The one-dimensional exponential model of [He–H–H–He]³⁺

Three electrons on a continuous line repel by w(r) = exp(−r/3), in atomic units. Fixed nuclei of charges 2, 1, 1 and 2 at x = −3, −1.5, 1 and 3 attract each with v(x) = −2 exp(−|x + 3|/3) − exp(−|x + 1.5|/3) − exp(−|x − 1|/3) − 2 exp(−|x − 3|/3). E is the lowest doublet, and E′ the lowest quartet. Nuclear repulsion is not included.

Bounds, including those on v and orbital energies, are rounded outwards (lower ones down, upper ones up). Gaps come from the printed numbers.

Cutting the line at ±9 with Neumann conditions can only lower E, and v ≥ −0.426 outside. With one, two or three electrons out there, their repulsion dropped and the rest bounded as below, the energy is at least −5.269 − 0.426 = −5.695, −2.863 − 2 × 0.426 = −3.715 or −3 × 0.426 = −1.278. So a lower bound for |x| < 9 holds on the whole line, up to −5.695.

At the nuclei, v(−3) = −2 − exp(−0.5) − exp(−4/3) − 2 exp(−2) = −3.141, v(−1.5) = −2 exp(−0.5) − 1 − exp(−5/6) − 2 exp(−1.5) = −3.094, v(1) = −2 exp(−4/3) − exp(−5/6) − 1 − 2 exp(−2/3) = −2.989 and v(3) = −2 exp(−2) − exp(−1.5) − exp(−2/3) − 2 = −3.007. Inside the cuts, orbitals 1 to 5 have energies of at least −2.863, −2.684, −2.346, −1.986, −1.566. Dropping w gives E ≥ −2 × 2.863 − 2.684 = −8.410.

A preliminary trial state gives E ≤ −7.13. Bazley's inequality w ≥ P[P(w + c)⁻¹P]⁻¹P − c holds for any projection P and shift c > 0. If P keeps the orbital products with energy under the cutoff −7.13 + 3c, all others stay at or above −7.13, and a finite matrix gives the bound. Projected singly, the pairs in the orbitals (1,1,2), even or odd under exchange, would trade means for harmonic means:
pair | number | ⟨w⟩ | 1/⟨1/(w + 0.2)⟩ − 0.2
(1,1) even | 1 | 0.609 | 0.537
(1,2) odd | 1.5 | 0.474 − 0.136 ≈ 0.338 | 0.301
(1,2) even | 0.5 | 0.474 + 0.136 ≈ 0.610 | 0.527
First order is about −8.410 + 0.609 + 1.5 × 0.338 + 0.5 × 0.610 ≈ −6.989. The cutoff −6.53 keeps 32 doublets and gives −7.138. The best trial state's main configurations in the first eight orbitals have these uncertified weights.
orbitals | energy | in that matrix's lowest state | in the best trial state
(1,1,2) | −2 × 2.863 − 2.684 = −8.410 | 0.7940 | 0.7918
(1,2,3) | −2.863 − 2.684 − 2.346 = −7.893 | 0.0881 | 0.0876
(1,1,3) | −2 × 2.863 − 2.346 = −8.072 | 0.0611 | 0.0610
(1,1,4) | −2 × 2.863 − 1.986 = −7.712 | 0.0360 | 0.0364
(2,3,3) | −2.684 − 2 × 2.346 = −7.376 | 0.0038 | 0.0042
(1,2,5) | −2.863 − 2.684 − 1.566 = −7.113 | 0.0037 | 0.0042
(1,3,4) | −2.863 − 2.346 − 1.986 = −7.195 | 0.0037 | 0.0039
all others | – | 0.0096 | 0.0109

Rayleigh–Ritz with walls at ±9 gives upper bounds, and gaps are relative to w's effect, 1.28.
c | cutoff | Neumann states | lower | upper | gap | time
0.2 | −6.53 | 32 | −7.1372 | −7.1333 | 0.30% | 40 ms
0.5 | −5.63 | 84 | −7.1358 | −7.1344 | 0.11% | 50 ms
1 | −4.13 | 260 | −7.13514 | −7.13462 | 0.041% | 0.10 s
2 | −1.13 | 997 | −7.13488 | −7.13472 | 0.013% | 0.70 s
So −7.13488 ≤ E ≤ −7.13472. Removing electrons in turn (the least spin is lowest, by Lieb–Mattis) leaves [He–H–H–He]⁴⁺ in [−5.26891, −5.26890], costing 1.86581 to 1.86598, then [He–H–H–He]⁵⁺ in [−2.86296, −2.86295], costing 2.40594 to 2.40596.

The same method encloses the other state.
state | bound without w (inside the cuts) | main orbitals and weight | lower | upper | minus E
lowest quartet | −7.893 | (1,2,3), 92% | −6.846651 | −6.846638 | [0.288069, 0.288242]

Moving the four nuclei gives:
spacings | nuclear repulsion | that plus E | E′ − E
0.5, 1.5, 1 | 7.1001 | [−2.06206, −2.06175] | [0.87974, 0.88017]
1, 2, 1.5 | 5.4106 | [−2.64517, −2.64482] | [0.50424, 0.50466]
1.5, 2.5, 2 | 4.189289 | [−2.94560, −2.94543] | [0.288069, 0.288242]
2, 3, 2.5 | 3.2898 | [−3.11910, −3.11871] | [0.17355, 0.17397]
3, 4, 3.5 | 2.1011 | [−3.30038, −3.29992] | [0.07584, 0.07632]
The total falls at each step outwards.